Sums of squares for the self-dual ANNNI chain

Each site n ∈ ℤ has a spin ½, with Pauli matrices Xₙ, Yₙ, Zₙ, and

H = Σₙ [−XₙXₙ₊₁ − Zₙ + 0.25 (ZₙZₙ₊₁ + XₙXₙ₊₂)].

Bound the ground-state energy per site, e, by writing H as a constant plus squares.

Bounds are rounded outwards (lower ones down, upper ones up), but values after ≈ are rounded to the nearest. Gaps come from the printed numbers, unless stated otherwise.

Term by term, e ≥ −2.5. Anticommuting terms do better: (−X₁X₂ − Z₁)² = 2 and (0.25Z₁Z₂ + 0.25X₁X₃)² = 0.125, so e ≥ −√2 − √0.125 ≥ −1.768.

A square A†A has a nonnegative mean, and a Pauli string's lies in [−1, 1]. Write ≃ for equality once summed over translates.
A = 5 − 2Z₁ − 7X₁X₂ − 5iX₁Y₂ + 2Y₁Y₂ + 3X₁X₃ has A†A = 116 − 40Z₁ − 70Z₂ − 70X₁X₂ + 28Z₁Z₂ − 42X₂X₃ + 30X₁X₃ ≃ 116 − 110Z₁ − 112X₁X₂ + 28Z₁Z₂ + 30X₁X₃.
The summand of H is then ≃ (1/112) A†A − 29/28 − (1/56) Z₁ − (1/56) X₁X₃, so e ≥ −29/28 − 1/56 − 1/56 = −15/14 ≈ −1.0714.

A better choice:
B = 10 − 4Z₂ − 3Z₃ − 5X₁X₂ − 7X₂X₃ + 5X₁X₃ − 3X₁Z₂X₃ has B†B = 233 − 110Z₂ − 60Z₃ − 170X₁X₂ − 190X₂X₃ + 24Z₂Z₃ + 194X₁X₃ + 30X₁X₂Z₃ − 100X₁Z₂X₃ ≃ 233 − 170Z₁ − 360X₁X₂ + 24Z₁Z₂ + 194X₁X₃ + 30X₁X₂Z₃ − 100X₁Z₂X₃.
C = 8 − 9Z₂ − 8Z₃ + 6X₁X₂ + 7Z₂Z₃ − 12X₁X₃ + 10X₁Z₂X₃ has C†C = 538 − 496Z₂ − 254Z₃ + 96X₁X₂ − 144X₂X₃ + 256Z₂Z₃ − 372X₁X₃ − 96X₁X₂Z₃ + 376X₁Z₂X₃ ≃ 538 − 750Z₁ − 48X₁X₂ + 256Z₁Z₂ − 372X₁X₃ − 96X₁X₂Z₃ + 376X₁Z₂X₃.
The summand of H is then ≃ 0.00268 B†B + 0.00073 C†C − 1.01718 + 0.0031 Z₁ − 0.00016 X₁X₂ − 0.0012 Z₁Z₂ + 0.00164 X₁X₃ − 0.01032 X₁X₂Z₃ − 0.00648 X₁Z₂X₃, so e ≥ −1.04008, after subtracting the sizes of the leftover strings.

A better choice:
D = 2 − 8Z₂ + 7X₂X₃ + 11iY₂X₃ − 4Y₂Y₃ − 4X₁X₃ has D†D = 270 − 186Z₂ − 88Z₃ − 56X₁X₂ − 148X₂X₃ − 16Y₂Y₃ + 56Z₂Z₃ − 16X₁X₃ + 64X₁Z₂X₃ ≃ 270 − 274Z₁ − 204X₁X₂ − 16Y₁Y₂ + 56Z₁Z₂ − 16X₁X₃ + 64X₁Z₂X₃.
E = 9 − 4Z₁ − 11X₁X₂ − 7iX₁Y₂ + iY₁X₂ − 3X₂X₃ + 6X₁X₃ has E†E = 313 − 50Z₁ − 154Z₂ − 242X₁X₂ − 56Y₁Y₂ − 14Z₁Z₂ − 186X₂X₃ + 174X₁X₃ − 42X₁Z₂X₃ + 12Z₁X₂X₃ ≃ 313 − 204Z₁ − 428X₁X₂ − 56Y₁Y₂ − 14Z₁Z₂ + 174X₁X₃ − 42X₁Z₂X₃ + 12Z₁X₂X₃.
F = 4 + 6Z₁ − 10X₁X₂ − 6iX₁Y₂ − 11iY₁X₂ + 7Y₁Y₂ − 2X₂X₃ has F†F = 362 − 256Z₁ − 274Z₂ − 212X₁X₂ + 128Y₁Y₂ + 272Z₁Z₂ − 16X₂X₃ + 40X₁X₃ − 24X₁Z₂X₃ − 24Z₁X₂X₃ ≃ 362 − 530Z₁ − 228X₁X₂ + 128Y₁Y₂ + 272Z₁Z₂ + 40X₁X₃ − 24X₁Z₂X₃ − 24Z₁X₂X₃.
The summand of H is then ≃ 0.00118 D†D + 0.00137 E†E + 0.00075 F†F − 1.01891 + 0.0003 Z₁ − 0.00192 X₁X₂ − 0.0004 Y₁Y₂ − 0.0009 Z₁Z₂ + 0.0005 X₁X₃ + 0.00002 X₁Z₂X₃ + 0.00156 Z₁X₂X₃, so e ≥ −1.02451, after subtracting the sizes of the leftover strings.

Matrix-product states of bond dimension χ give e ≤ −1.0044 (χ = 2), −1.00474 (χ = 4), −1.00476 (χ = 8) and −1.00477 (χ = 16 to 32). From its unrounded means, the best has ⟨D†D⟩ = 4.4, ⟨E†E⟩ = 4.0 and ⟨F†F⟩ = 5.3. With their weights these contribute 0.0052 + 0.0055 + 0.0040 = 0.0147 to its excess of about 0.0197 over −1.02451, and the leftover strings the rest. The best product state found has −1.00000, which puts the correlation energy at about 0.00477. Gaps to −1.00477 below are fractions of that.

A semidefinite program finds the best squares built from all strings, of limited length, in a window of sites, with leftover terms of H bounded by their size:

most factors | most sites spanned | window | strings | e ≥ | gap | time
1 | 1 | 4 | 13 | −1.25001 | 51× | 0.01 s
1 | 1 | 12 | 37 | −1.250 | 51× | 0.02 s
2 | 2 | 4 | 40 | −1.0113 | 137% | 0.02 s
2 | 2 | 10 | 112 | −1.0089 | 87% | 0.1 s
2 | 3 | 6 | 100 | −1.0061 | 28% | 0.08 s
3 | 3 | 4 | 112 | −1.00631 | 32% | 0.06 s
3 | 3 | 6 | 208 | −1.0061 | 28% | 0.5 s
2 | 3 | 10 | 184 | −1.00547 | 15% | 0.4 s
3 | 3 | 8 | 304 | −1.00564 | 18% | 3 s
3 | 4 | 6 | 397 | −1.0061 | 28% | 3 s

So −1.00547 ≤ e ≤ −1.00477. The lower bound comes from the row (2, 3, 10), by a separate certificate that is not printed. The row (2, 3, 10) falls from −1.00547 to −1.0069 when the squares may not use XₙXₙ₊₁ anywhere, −1.0068 without XₙXₙ₊₂, −1.00559 without YₙYₙ₊₁, −1.00557 without XₙYₙ₊₁ and −1.00557 without YₙXₙ₊₁. Dropping the identity, Xₙ or Yₙ alone widens its unrounded gap by under 3%. Other strings, which it uses no more than these, were not tested.

uncertified mean | best row's optimum | trial state
XₙXₙ₊₁ | 0.639 | 0.636
Zₙ | 0.638 | 0.635
ZₙZₙ₊₁ | 0.541 | 0.532
XₙXₙ₊₂ | 0.545 | 0.534
YₙYₙ₊₁ | −0.219 | −0.211
XₙZₙ₊₁Xₙ₊₂ | 0.221 | 0.212
ZₙXₙ₊₁Xₙ₊₂ | 0.377 | 0.377